Is there a gap in a four-state chain with the moves 11 ↔ 20 and 13 ↔ 31?

Each site of an infinite chain has the states |0⟩, |1⟩, |2⟩, |3⟩, and H = Σhᵢ, where hᵢ acts on 2 consecutive sites as P₁ + P₂ + P₃, with orthogonal projectors on
P₁: 3|11⟩ − 2|20⟩
P₂: 2|13⟩ − |31⟩
P₃: the span of |03⟩, |22⟩, |32⟩
Bound Δ, the infimum of the positive spectrum over all finite defects and domain walls between zero-energy states.

All bounds are rounded outwards (lower ones down, upper ones up). The percentage width comes from the printed bounds.

The moves conserve the counts N(1) + 2N(2) and N(3). Up to period 3, the repeating patterns on which no term acts are 0, 3, 01, 12, 001, 021 and 023.

Upper bounds. H maps a finite defect in such patterns only to other shapes and positions of it, and any positive level among these is at least Δ (z is the Bloch phase per step, tried at ±1). A search of hundreds of defects for low levels gave these examples:
- …000 2 000… and …000 11 000… form a closed class, which stays in place. On it 13H = [[4,−6], [−6,9]]. Here there is 1 zero mode, and the next level is 1.
- …333 1 333… only hops, in steps of 1. On it 5H = 5 − 2z − 2z⁻¹. At z = 1 this is 1/5.
- …000 2132 333… and …000 2312 333… form a closed class, which stays in place. On it 5H = [[9,−2], [−2,1]]. Here the lowest level is (5 − 2√5)/5 ≤ 0.105573.

On 3 sites, h₁+h₂ splits the strings on which it acts into connected classes:
003 (and 12 more with this spectrum): 1
011 020 (and 4 more with this spectrum): [[9,−6], [−6,4]]/13, eigenvalues 0, 1
013 031: [[4,−2], [−2,6]]/5, characteristic polynomial 5x² − 10x + 4, eigenvalues (5 − √5)/5, (5 + √5)/5
032 (and 2 more with this spectrum): 2
111 120 201: [[18,−6,−6], [−6,4,0], [−6,0,4]]/13, eigenvalues 0, 4/13, 22/13
113 131 203 311 320: [[97,−26,−30,0,0], [−26,65,0,−26,0], [−30,0,85,0,0], [0,−26,0,58,−30], [0,0,0,−30,85]]/65, characteristic polynomial (x − 2)(4225x⁴ − 16900x³ + 23374x² − 12948x + 2313), eigenvalues 0.342, 0.813, 1.19, 1.66, …
132 312: [[9,−2], [−2,1]]/5, characteristic polynomial 5x² − 10x + 1, eigenvalues (5 − 2√5)/5, (5 + 2√5)/5
133 313 331: [[4,−2,0], [−2,5,−2], [0,−2,1]]/5, eigenvalues 0, 3/5, 7/5
211 220: [[9,−6], [−6,17]]/13, characteristic polynomial 13x² − 26x + 9, eigenvalues (13 − 2√13)/13, (13 + 2√13)/13

Lower bounds. Let εₘ be the least nonzero level of m consecutive terms with open ends. Terms more than 1 apart commute, so their products are ≥ 0, and ‖h‖ ≤ 1. Squaring the block and adding its translates, as Knabe did, then gives Δ ≥ (mεₘ − 1)/(m − 1), which no length below makes positive. More flexibly, a semidefinite program makes Σᵢⱼhᵢhⱼ/(m − |i − j|) − γΣhᵢ/m + Y⊗1 − 1⊗Y ≥ 0 on the block, where Y acts on the excited states of m − 1 terms, within each class of strings that they connect. Over all translates Y cancels and only distant products are missing, so H² ≥ γH and Δ ≥ γ.
m | largest matrix | εₘ ≥ | in the class of | unknowns in Y | γ | seconds
2 | 5 | 0.1055 | 132 | 5 | fails (≈ −0.38) | 0.03
3 | 10 | 0.1055 | 1321 | 51 | 0.0358 | 0.4
4 | 22 | 0.1055 | 02132 | 348 | 0.0923 | 2
5 | 51 | 0.1055 | 002132 | 2132 | 0.105572 | 11

What mattered at m = 4. Each version of that inequality is limited by a worst block state (uncertified), whose products at distance 0, 1, … add up to about the best γ, in units of its energy. With Y = 0 it has 28, 39, 22, 11% of its energy on successive terms (averaged over degenerate states), whereas Y forces equal shares.
version | % of its energy in the leading parts of h | products by distance | γ
Y = 0 | P₂: 50, P₃: 50 | 1.000, −1.193, ≈0, ≈0 | none
no products beyond distance 1 | P₁: 98, P₃: 2 | 1.000, −1.133 | none
full | P₁: 88, P₃: 12 | 1.0000, −0.9507, 0.0427, 0.0004 | 0.0923

So 0.105572 ≤ Δ ≤ 0.105573, a width of under 0.001% of the upper bound.